Borromean windows of AABC and its parts, in two-Yukawa wells

Particles move in the three-dimensional continuum at zero total momentum, with H = Σkᵢpᵢ² + gΣxᵢⱼ v(rᵢⱼ), p = −i∇ and v(r) = 2.5 exp(−2r)/r − exp(−r)/r. Here k = ħ²/2m is 1 for A, 1 for B and 1 for C, and x is 0 for AA, 1 for AB, 1 for AC and 0 for BC. Like particles are bosons. For AAB, AAC, ABC and AABC, numbered as written, bound the critical g above which H has negative spectrum. Which can be bound while none of their parts is?

Bounds are rounded outwards (lower ones down, upper ones up), which can only narrow a proved window. The table's ratios come from the printed bounds, and are also rounded outwards.

Counting nodes at zero energy shows that p² + gv first binds at g₀ ∈ [7.5426, 7.5427]. So a pair binds at g₀(kᵢ + kⱼ)/x, which is in [15.085, 15.086] for AB and [15.085, 15.086] for AC.
If the kinetic energy T is at least Σaᵢⱼpᵢⱼ², with each pᵢⱼ conjugate to rᵢⱼ, then H ≥ 0 for g ≤ g₀ min(a/x). The naive shares (kᵢ + kⱼ)/(number of bodies − 1) drop each pair's overall motion, and Hall and Post's (kᵢ + kⱼ)(mᵢ + mⱼ)/Σm do not. Better still, take a simplex with squared edges Dᵢⱼ, put (Dⱼₗ − Dᵢₗ)/2Dᵢⱼ of each spectator's pₗ into pᵢⱼ, match T whenever pᵢ = −pⱼ and the rest vanish, and tune D until a is nearly proportional to x. Shares and their equations are exact rationals, used unrounded, and decimals of a/x are rounded down. In the other direction, a trial state has negative energy above g = ⟨T⟩/⟨−Σxv⟩.

AAB. For AB, the naive a/x = 1 gives 7.542, and Hall and Post's 4/3 gives 10.056. Edges D₁₂ = 38 and D₁₃ = 26 give p₁₂ = (p₁ − p₂)/2 and p₁₃ = (p₁ − p₃)/2 − (3/13)p₂. Matching needs
a₁₂ + (361/338) a₁₃ = 2
(1/4) a₁₂ + (725/676) a₁₃ = 2
so T = (4/363) p₁₂² + (676/363) (p₁₃² + p₂₃²). Now a/x ≥ 1.862, and nothing binds up to 14.044.

AAC. For AC, the naive a/x = 1 gives 7.542, and Hall and Post's 4/3 gives 10.056. Edges D₁₂ = 38 and D₁₃ = 26 give p₁₂ = (p₁ − p₂)/2 and p₁₃ = (p₁ − p₃)/2 − (3/13)p₂. Matching needs
a₁₂ + (361/338) a₁₃ = 2
(1/4) a₁₂ + (725/676) a₁₃ = 2
so T = (4/363) p₁₂² + (676/363) (p₁₃² + p₂₃²). Now a/x ≥ 1.862, and nothing binds up to 14.044.

ABC. For AB and AC, the naive a/x = (1, 1) gives 7.542, and Hall and Post's (4/3, 4/3) gives 10.056. Edges D₁₂ = 26, D₁₃ = 26 and D₂₃ = 38 give p₁₂ = (p₁ − p₂)/2 + (3/13)p₃, p₁₃ = (p₁ − p₃)/2 + (3/13)p₂ and p₂₃ = (p₂ − p₃)/2. Matching needs
a₁₂ + (49/676) a₁₃ + (1/4) a₂₃ = 2
(49/676) a₁₂ + a₁₃ + (1/4) a₂₃ = 2
(361/676) a₁₂ + (361/676) a₁₃ + a₂₃ = 2
so T = (676/363) p₁₂² + (676/363) p₁₃² + (4/363) p₂₃². Now a/x ≥ (1.862, 1.862), and nothing binds up to 14.044.

AABC. For AB and AC, the naive a/x = (2/3, 2/3) gives 5.028, and Hall and Post's (1, 1) gives 7.542. Edges D₁₂ = 41, D₁₃ = 35, D₁₄ = 35 and D₃₄ = 41 give p₁₂ = (p₁ − p₂)/2, p₁₃ = (p₁ − p₃)/2 − (3/35)p₂ + (3/35)p₄, p₁₄ = (p₁ − p₄)/2 − (3/35)p₂ + (3/35)p₃ and p₃₄ = (p₃ − p₄)/2. Matching needs
a₁₂ + (1681/2450) a₁₃ + (1681/2450) a₁₄ = 2
(1/4) a₁₂ + (5741/4900) a₁₃ + (197/980) a₁₄ + (1/4) a₃₄ = 2
(1/4) a₁₂ + (197/980) a₁₃ + (5741/4900) a₁₄ + (1/4) a₃₄ = 2
(1681/2450) a₁₃ + (1681/2450) a₁₄ + a₃₄ = 2
so T = (1/841) p₁₂² + (1225/841) (p₁₃² + p₂₃²) + (1225/841) (p₁₄² + p₂₄²) + (1/841) p₃₄². Now a/x ≥ (1.456, 1.456), and nothing binds up to 10.982.

Sums of correlated Gaussians (their number and time in brackets) give upper bounds. The last column is the critical g relative to the g at which one of the cluster's pairs first binds, so it is at most 1.
cluster | critical g ≥ | ≤, small basis | ≤, large basis | ratio
AAB | 14.044 | 15.369 (8, 0.1 s) | 14.994 (32, 1.1 s) | [0.930, 0.994]
AAC | 14.044 | 15.369 (8, 0.1 s) | 14.994 (32, 1 s) | [0.930, 0.994]
ABC | 14.044 | 15.845 (8, 0.08 s) | 15.063 (32, 0.6 s) | [0.930, 0.999]
AABC | 10.982 | 13.683 (10, 0.2 s) | 13.411 (48, 4.6 s) | [0.727, 0.890]
AAB is bound with no bound part for 14.994 < g ≤ 15.085. AAC is bound with no bound part for 14.994 < g ≤ 15.085. ABC is bound with no bound part for 15.063 < g ≤ 15.085. AABC is bound with no bound part for 13.411 < g ≤ 14.044.